The one-dimensional soft-Coulomb model of [He–H–H]²⁺

Two electrons on a continuous line repel by w(r) = 1/√(r² + 2.25), in atomic units. Fixed nuclei of charges 2, 1 and 1 at x = −3.5, 0.5 and 3.5 attract each with v(x) = −2/√((x + 3.5)² + 2.25) − 1/√((x − 0.5)² + 2.25) − 1/√((x − 3.5)² + 2.25). E is the lowest singlet, and E′ the lowest triplet. Nuclear repulsion is not included.

Bounds, including those on v, orbital energies and Onsager's cost, are rounded outwards (lower ones down, upper ones up). Gaps and the percentage recovered come from the printed numbers.

Cutting the line at ±11 with Neumann conditions can only lower E, and v ≥ −0.417 outside. With one or two electrons out there, their repulsion dropped and the rest bounded as below, the energy is at least −1.456 − 0.417 = −1.873 or −2 × 0.417 = −0.834. So a lower bound for |x| < 11 holds on the whole line, up to −1.873.

At the nuclei, v(−3.5) = −4/3 − 1/√18.25 − 1/√51.25 = −1.707, v(0.5) = −2/√18.25 − 2/3 − 1/√11.25 = −1.433 and v(3.5) = −2/√51.25 − 1/√11.25 − 2/3 = −1.244. Inside the cuts, orbitals 1 to 4 have energies of at least −1.456, −1.261, −1.049, −0.860. Dropping w gives E ≥ −2 × 1.456 = −2.912.

Onsager: w is positive definite, so the two electrons with countercharges 1, 0.7 and 0.2 at −3.5, 0.5 and 3.5 have energy ≥ 0, self-terms included. In place of their repulsion, v becomes −1/√((x + 3.5)² + 2.25) − 0.3/√((x − 0.5)² + 2.25) − 0.8/√((x − 3.5)² + 2.25), at a cost of ½(2 + 1² + 0.7² + 0.2²)w(0) + 0.14w(3) + 0.7w(4) + 0.2w(7) ≤ 1.411. The new levels inside the cuts give E ≥ −2 × 0.691 − 1.411 = −2.793, recovering 30% of w's effect (about 0.401).

A preliminary trial state gives E ≤ −2.51. Bazley's inequality w ≥ P[P(w + c)⁻¹P]⁻¹P − c holds for any projection P and shift c > 0. If P keeps the orbital products with energy under the cutoff −2.51 + c, all others stay at or above −2.51, and a finite matrix gives the bound. For the orbitals (1,1) alone, ⟨w⟩ ≈ 0.488 would become 1/1.531 − 0.2 ≈ 0.453 at c = 0.2. The cutoff −2.31 keeps five singlets and gives −2.512. The final trial state's main configurations in the first eight orbitals have these uncertified weights.
orbitals | energy | in that matrix's lowest state | in the final trial state
(1,1) | −2 × 1.456 = −2.912 | 0.5582 | 0.5468
(1,2) | −1.456 − 1.261 = −2.717 | 0.3247 | 0.3310
(1,3) | −1.456 − 1.049 = −2.505 | 0.0597 | 0.0601
(2,2) | −2 × 1.261 = −2.522 | 0.0562 | 0.0569
(2,3) | −1.261 − 1.049 = −2.310 | left out | 0.0031
(1,4) | −1.456 − 0.860 = −2.316 | 0.0012 | 0.0013
(2,4) | −1.261 − 0.860 = −2.121 | left out | 0.0003
all others | – | under 0.0005 | 0.0005

Rayleigh–Ritz with walls at ±11 gives upper bounds, and gaps are relative to w's effect, 0.401.
c | cutoff | Neumann states | lower | upper | gap | time
0.2 | −2.31 | 5 | −2.5112 | −2.5081 | 0.77% | 0.11 s
0.7 | −1.81 | 13 | −2.51074 | −2.51050 | 0.060% | 0.12 s
1.5 | −1.01 | 41 | −2.510674 | −2.510634 | 0.010% | 0.11 s
3 | 0.49 | 105 | −2.5106644 | −2.5106590 | 0.0013% | 70 ms
At the fixed cutoff −1.01, c = 0.075 gives −2.510794, c = 0.75 gives −2.510698, c = 1.5 gives −2.510674 and c = 1.65 gives only the omitted states' −1.01 − 1.65 = −2.66. Altogether −2.5106644 ≤ E ≤ −2.5106590.

The same method encloses the other state.
state | bound without w (inside the cuts) | main orbitals and weight | lower | upper | minus E
lowest triplet | −2.717 | (1,2), 93% | −2.4798873 | −2.4798837 | [0.0307717, 0.0307807]

Moving the three nuclei gives:
spacings | nuclear repulsion | that plus E | E′ − E
3, 2 | w(2) + 2w(3) + 2w(5) = 1.3794 | [−1.43703, −1.43702] | [0.09107, 0.09110]
3.5, 2.5 | w(2.5) + 2w(3.5) + 2w(6) = 1.1916 | [−1.45602, −1.45601] | [0.05245, 0.05247]
4, 3 | w(3) + 2w(4) + 2w(7) = 1.045679104 | [−1.4649853, −1.4649798] | [0.0307717, 0.0307807]
4.5, 3.5 | w(3.5) + 2w(4.5) + 2w(8) = 0.9300 | [−1.46843, −1.46842] | [0.01882, 0.01884]
5.5, 4.5 | w(4.5) + 2w(5.5) + 2w(10) = 0.7594 | [−1.46731, −1.46730] | [0.00827, 0.00829]
So along this path the total has a local minimum between (4, 3) and (5.5, 4.5).